E⊗e Jahn–Teller model: bounds on ⟨b†b⟩

A doublet (σz = ±1, σ₊ = σ₋† = |↑⟩⟨↓|) couples to the two circular components a and b of an untruncated vibration. In units of a's quantum,
H = a†a + b†b + 1.5(aσ₊ + a†σ₋) + 1.5(b†σ₊ + bσ₋).
Enclose ⟨b†b⟩ in the lowest of the states that H connects to |0,0,↓⟩ (no quanta in a, none in b).

Bounds are rounded outwards (lower ones down, upper ones up), and pivots are rounded down. Widths come from the printed numbers.

aσ₊ annihilates |0,0,↓⟩, and b†σ₊ and a†σ₋ alternately generate |0,0,↓⟩, |0,1,↑⟩, |1,1,↓⟩, |1,2,↑⟩, |2,2,↓⟩, …. In this chain d(n) = ⟨n|H|n⟩ and β(n) = ⟨n−1|H|n⟩², counting sites from 0.
|j,j,↓⟩: d(2j) = j + j = 2j, β(2j) = 2.25j.
|j,j+1,↑⟩: d(2j+1) = j + (j+1) = 2j + 1, β(2j+1) = 2.25(j+1).
Thus d = 0, 1, 2, 3, 4, 5, 6, 7, … and β = 0, 2.25, 2.25, 4.5, 4.5, 6.75, 6.75, 9, ….

The lowest state is a trial state for H + εb†b, whose lowest level therefore obeys E(ε) ≤ E(0) + ε⟨b†b⟩. So E(0) is needed from above, and E(±ε) from below. The state ψ = (99, −100, 68, −42, 21, −10, 4, −1) has Σψ² = 26747 and Σdψ² = 10000 + 9248 + 5292 + 1764 + 500 + 96 + 7 = 26907, and the links subtract 2(9900√2.25 + 6800√2.25 + 2856√4.5 + 882√4.5 + 210√6.75 + 40√6.75 + 4√9) ≥ 67282, so ⟨H⟩ ≤ (26907 − 67282)/26747 ≤ −1.5095. Its own value of b†b, (10000 + 4624 + 3528 + 882 + 300 + 48 + 4)/26747 ≈ 0.725, is no bound.

For ε = 0.05, d(2j) = 2.05j and d(2j+1) = 2.05j + 1.05. For any weight q > 0, a link can lower the energy by at most qψ(n)² + (β/q)ψ(n−1)², by a completed square. So H ≥ diag R, with R(n) = d(n) − q(n) − β(n+1)/q(n+1) and q(0) = 0. The weights q(2j) = 1.5j and q(2j+1) = 1.5(j+1) give
R(2j) = 2.05j − 1.5j − 1.5 = 0.55j − 1.5,
R(2j+1) = 2.05j + 1.05 − 1.5(j+1) − 1.5 = 0.55j − 1.95.
Beyond site 7, R(n) ≥ R(9) = 0.25 ≥ x = −1.4744, so there the pivots of H − x, eliminated inwards by p(n) = d(n) − x − β(n+1)/p(n+1), are at least q(n). From q(8) = 6, rounding down:
p(7): 8.6744 − 9/6 → 7.1744
p(6): 7.6244 − 9/7.1744 → 6.3699
p(5): 6.6244 − 6.75/6.3699 → 5.5647
p(4): 5.5744 − 6.75/5.5647 → 4.3613
p(3): 4.5744 − 4.5/4.3613 → 3.5425
p(2): 3.5244 − 4.5/3.5425 → 2.2541
p(1): 2.5244 − 2.25/2.2541 → 1.5262
p(0): 1.4744 − 2.25/1.5262 → 0.0001
All are positive, so E(0.05) ≥ −1.4744.

For ε = −0.05, d(2j) = 1.95j and d(2j+1) = 1.95j + 0.95. The same q gives R(2j) = 0.45j − 1.5 and R(2j+1) = 0.45j − 2.05. Beyond site 7, R(n) ≥ R(9) = −0.25 ≥ x = −1.5466, and from q(8) = 6:
p(7): 8.3466 − 9/6 → 6.8466
p(6): 7.3966 − 9/6.8466 → 6.082
p(5): 6.3966 − 6.75/6.082 → 5.2867
p(4): 5.4466 − 6.75/5.2867 → 4.1698
p(3): 4.4466 − 4.5/4.1698 → 3.3674
p(2): 3.4966 − 4.5/3.3674 → 2.1602
p(1): 2.4966 − 2.25/2.1602 → 1.455
p(0): 1.5466 − 2.25/1.455 → 0.0002
So E(−0.05) ≥ −1.5466.

Hence ⟨b†b⟩ ≥ (−1.4744 + 1.5095)/0.05 = 0.702 and ⟨b†b⟩ ≤ (−1.5095 + 1.5466)/0.05 = 0.742. With more digits in the energies, and ⟨b†b⟩ ≈ 0.721 as the scale:
last site kept | ε | lower | upper | width/⟨b†b⟩
3 | ±0.1 | −0.13 | 1.63 | 2.4
3 | ±0.01 | −7.8 | 9.3 | 24
3 | ±0.001 | −85 | 87 | 239
7 | ±0.1 | 0.693 | 0.752 | 0.082
7 | ±0.01 | 0.704 | 0.739 | 0.049
7 | ±0.001 | 0.58 | 0.87 | 0.40
13 | ±0.1 | 0.694 | 0.750 | 0.078
13 | ±0.01 | 0.7185 | 0.7241 | 0.0078
13 | ±0.001 | 0.72103 | 0.72159 | 7.8e-4

The curvature −E″(0) ≈ 0.55 adds about 0.55|ε| to the width at small ε, while errors in the energies are divided by |ε|. From the row with last site 13 and ε = ±0.001, 0.72103 ≤ ⟨b†b⟩ ≤ 0.72159.